Temple's bound by hand for the lowest ³Pᵉ level of the two-electron ion with Z = 1.5

Two electrons move in continuous space around a fixed nucleus of charge 1.5. In atomic units,
H = p₁²/2 + p₂²/2 − 1.5/r₁ − 1.5/r₂ + 1/r₁₂.
The ³Pᵉ sector has L = 1, even parity and antisymmetry in the positions of 1 and 2. It has no s orbitals, so its continuum starts at E∞ = −0.28125, the 2p energy of the one-electron ion. Enclose its lowest level E₁ with a single exponential, relative to the binding energy B = E∞ − E₁.

Bounds are rounded outwards (lower ones down, upper ones up). Gaps and the final percentages come from the printed numbers.

The next level. Removing the positive term 1/r₁₂ lowers the first levels to −0.5625 (2p²), −0.40625 (2p3p), −0.351562… (2p4p) and −0.32625 (2p5p). On 2p², 2p3p and 2p4p, r₁₂ has the matrix D ≈ [4.8125, −1.2937, −0.50128; −1.2937, 8.9778, −2.3698; −0.50128, −2.3698, 15.753], and by Cauchy–Schwarz 1/r₁₂ is at least the operator that is D⁻¹ on them and 0 elsewhere (Bazley's projection). Adding D⁻¹ to their energies gives [−0.344118, 0.034680, 0.012166; 0.034680, −0.284751, 0.019381; 0.012166, 0.019381, −0.284779], with eigenvalues −0.36021, −0.30075 and −0.25270. 2p5p and the higher states stay put, so, rounding down, E₂ ≥ −0.3263. With no level in between, (H − E₁)(H + 0.3263) ≥ 0, which is Temple's E₁ ≥ ⟨H⟩ − σ²/(−0.3263 − ⟨H⟩) for a state with ⟨H⟩ < −0.3263 and variance σ².

An uncorrelated function. Take φ = A exp(−0.6r₁ − 0.6r₂), with wⱼ = xⱼ + iyⱼ, A = w₁z₂ − z₁w₂ and θᵢ the angle at particle i:
Hφ/φ = −0.36 − 0.3/r₁ − 0.3/r₂ + 1/r₁₂.
Here ⟨1/r₁⟩ = ⟨1/r₂⟩ = 0.3 and ⟨1/r₁₂⟩ = 0.196875, so ⟨H⟩ ≈ −0.36000 − 0.09000 − 0.09000 + 0.19688 = −0.34312, which rounds up to −0.3431. Also ⟨1/r₁₂²⟩ = 0.048, ⟨1/r₁²⟩ = 0.12 and ⟨1/(r₁r₁₂)⟩ = 0.065625, and likewise for r₂. The covariances of 1/r₁, 1/r₂ and 1/r₁₂ are
[0.030000, 0, 0.0065625; 0, 0.030000, 0.0065625; 0.0065625, 0.0065625, 0.0092402].
Weighted by the coefficients in Hφ/φ, the diagonal gives 0.002700 + 0.002700 + 0.009240 and the cross terms −0.007875, so σ² ≈ 0.006765. Subtracting 0.006765/0.0168 gives −0.746 ≤ E₁ ≤ −0.3431.

A correlated function. Take φ = A exp(−0.7r₁ − 0.7r₂ + 0.14r₁₂):
Hφ/φ = −0.5096 − 0.1/r₁ − 0.1/r₂ + 0.44/r₁₂ + 0.098 cos θ₁ + 0.098 cos θ₂.
Here ⟨1/r₁⟩ = ⟨1/r₂⟩ = 854/2845, ⟨1/r₁₂⟩ = 2548/14225 and ⟨cos θ₁⟩ = ⟨cos θ₂⟩ = 405/569, so ⟨H⟩ ≈ −0.509600 − 0.030018 − 0.030018 + 0.078813 + 0.069754 + 0.069754 = −0.351315, which rounds up to −0.3513. The covariances of 1/r₁, 1/r₂, 1/r₁₂, cos θ₁ and cos θ₂ are
[0.0325, −0.00131, 0.00655, −0.0261, 0.0187; −0.00131, 0.0325, 0.00655, 0.0187, −0.0261; 0.00655, 0.00655, 0.00723, −0.00742, −0.00742; −0.0261, 0.0187, −0.00742, 0.0843, −0.0212; 0.0187, −0.0261, −0.00742, −0.0212, 0.0843].
Weighted by the coefficients in Hφ/φ, the diagonal gives 0.000325 + 0.000325 + 0.001400 + 0.000810 + 0.000810 and the cross terms −0.002576, so σ² ≈ 0.00109. Subtracting 0.00109/0.025 gives −0.3949 ≤ E₁ ≤ −0.3513.

For scale, a separate calculation with 106 Hylleraas terms gives −0.354916590 ≤ E₁ ≤ −0.354916561, whose upper end gives B ≈ 0.0737. These are several choices of exp(−αr₁ − βr₂ + γr₁₂), some tuned on a coarse grid:
choice | α, β, γ | E₁ ≤ | σ² | E₁ ≥ | gap/B
hydrogenic | 0.75, 0.75, 0 | −0.3164 | 0.0144 | none, as ⟨H⟩ > −0.3263 | –
tuned for ⟨H⟩ at γ = 0 | 0.6, 0.6, 0 | −0.3431 | 0.006765 | −0.746 | 5.5
tuned for Temple at γ = 0 | 0.6, 0.6, 0 | −0.3431 | 0.006765 | −0.746 | 5.5
tuned for ⟨H⟩ | 0.65, 0.65, 0.1 | −0.3515 | 0.00163 | −0.4162 | 0.88
tuned for Temple | 0.7, 0.7, 0.14 | −0.3513 | 0.00109 | −0.3949 | 0.59
exact cusps | 0.75, 0.75, 0.25 | −0.3429 | 0.003805 | −0.573 | 3.1

One more term, ψ = (1 + t f) A exp(−0.7r₁ − 0.7r₂ + 0.14r₁₂), with t chosen for the lower bound:
f | t | E₁ ≤ | σ² | E₁ ≥ | gap/B
r₁₂² | −0.0015 | −0.351004 | 9.757e-4 | −0.3905 | 0.54
r₁r₂ cos θ₃ | 0.0067 | −0.3522 | 8.02e-4 | −0.3832 | 0.42
(r₁ − r₂)² | 0.0068 | −0.3531 | 6.57e-4 | −0.3777 | 0.33
r₁r₂ | −0.004 | −0.3509 | 9.78e-4 | −0.3907 | 0.54
(r₁² + r₂²) | 0.002 | −0.35182 | 0.0010585 | −0.3933 | 0.56
The table leaves out f = r₁₂ and (r₁ + r₂), each of which removes under 3% of the lower bound's error. For f = (r₁ − r₂)², in Lehmann's form, E₁ ≥ −0.3263 + ‖(H + 0.3263)ψ‖²/⟨ψ|H + 0.3263|ψ⟩ ≈ −0.3263 − (0.001714 − 0.08237t + 8.389t²)/(0.02501 + 0.8495t − 16.14t²), which at t = 0.0068 is at least −0.3777.

Measured from −0.354916561, that function's upper bound is 2.5% of B higher and its lower bound 31% lower, against 280% without repulsion. Bazley's small matrix itself gives E₁ ≥ −0.3603, which is 7.3% lower, and so beats every Temple bound from these one- and two-term functions.